A strict-correlation bound on the ground state of three electrons hopping on 7 sites of a triangular lattice

A finite lattice model has three spin-½ electrons, at most two per site. Along two unit vectors at 60°, the sites are A (1,0), B (2,0), C (2,1), D (1,2), E (0,3), F (1,3), G (1,4):

  A B
     C
    D
   E F
      G

The Coulomb pair energy 60/r is rounded to w = 60, 35, 30, 23, 20, 17, 15 at squared distances r² = 1, 3, 4, 7, 9, 13, 16. A pair on one site has w = 120. With n_i counting the particles on site i, the Hamiltonian is Ĥ = T + W, where W is the total repulsion and T hops with amplitude −t = −15 along the bonds AB, BC, CD, DE, DF, EF, FG. E₀ is its lowest eigenvalue.

Bounds are rounded outwards (lower ones down, upper ones up). Gaps come from the printed numbers.

The pair energies are
    A   B   C   D   E   F   G
A 120  60  35  30  23  20  15
B     120  60  35  23  23  17
C         120  60  30  35  23
D             120  60  60  30
E                 120  60  35
F                     120  60
G                         120

Upper bounds. Without hopping, a best configuration (list of occupied sites) is ACG, with repulsion 35 + 15 + 23 = 73, so E₀ ≤ 73. A trial vector from diagonalizing 147 states of least |S_z| gives E₀ ≤ 20.92, with ⟨n⟩ = A 0.51, B 0.44, C 0.16, D 0.40, E 0.40, F 0.38, G 0.70 (rounding makes them total 2.99). Gaps are relative to the 52.08 that hopping gains.

Lower bounds. For any potential u, Ĥ = (T + Σ u_i n_i) + (W − Σ u_i n_i). The first part describes free fermions, and is at least the sum of its lowest filled levels, which are rounded down here. The second is classical, and is at least its minimum over the 77 configurations.
1. Take u = 0. The filled levels sum to −2·35.15 − 21.22 = −91.52. The classical minimum is 73, at ACG (tied with AEG). So E₀ ≥ −18.52 (gap 76%).
2. Take the mean field of the trial occupations, Σ_{j≠i} w_ij ⟨n_j⟩ + 60⟨n_i⟩, rounded and shifted: u = (0, 8, 17, 30, 20, 37, 8). The filled levels sum to −2·15.65 − 7.69 = −38.99. The classical minimum is 90 − 54 = 36, at ACF (tied with BDG). So E₀ ≥ −2.99 (gap 46%).
3. Maximize over u, which is Kohn–Sham theory with the strictly correlated functional, and round: u = (6, 13, 14, 28, 21, 29, 0). The filled levels sum to −2·14.50 − 9.41 = −38.41. The classical minimum is 90 − 49 = 41, at ACF (tied with ADG, BDG and BEG). So E₀ ≥ 2.59 (gap 35%).

Before u is rounded, mixtures of the free ground states and of the classical minima share one density, A 0.43, B 0.57, C 0.41, D 0.33, E 0.26, F 0.41, G 0.59 (uncertified). The determinant of the filled levels is itself a trial state, with energy at most 41.4. The gap of 18.33 has two sources: the trial vector lies 8.47 above step 3's sum of levels and 9.86 above its classical minimum. Eight of the vector's likeliest configurations are
configuration | repulsion W | Σu | W − Σu above its minimum | probability
ADG | 30 + 15 + 30 = 75 | 34 | 0 | 0.135
BEG | 23 + 17 + 35 = 75 | 34 | 0 | 0.120
BDG | 35 + 17 + 30 = 82 | 41 | 0 | 0.114
AEG | 23 + 15 + 35 = 73 | 27 | 5 | 0.110
AFG | 20 + 15 + 60 = 95 | 35 | 19 | 0.054
BFG | 23 + 17 + 60 = 100 | 42 | 17 | 0.054
ADF | 30 + 20 + 60 = 110 | 63 | 6 | 0.047
BEF | 23 + 23 + 60 = 106 | 63 | 2 | 0.043

Changing the hopping, with u optimized anew and each gap relative to that hopping's gain:
t | E₀ ≥, with u = 0 | E₀ ≥, best u | E₀ ≤ | gap
1 | 66.8 | 71.03 | 71.93 | 84%
3 | 54.6 | 63.67 | 67.36 | 65%
10 | 11.9 | 29.26 | 43.19 | 47%
15 | −18.6 | 2.59 | 20.92 | 35%
30 | −110.1 | −81.58 | −59.20 | 17%
100 | −537.1 | −501.46 | −476.34 | 4.6%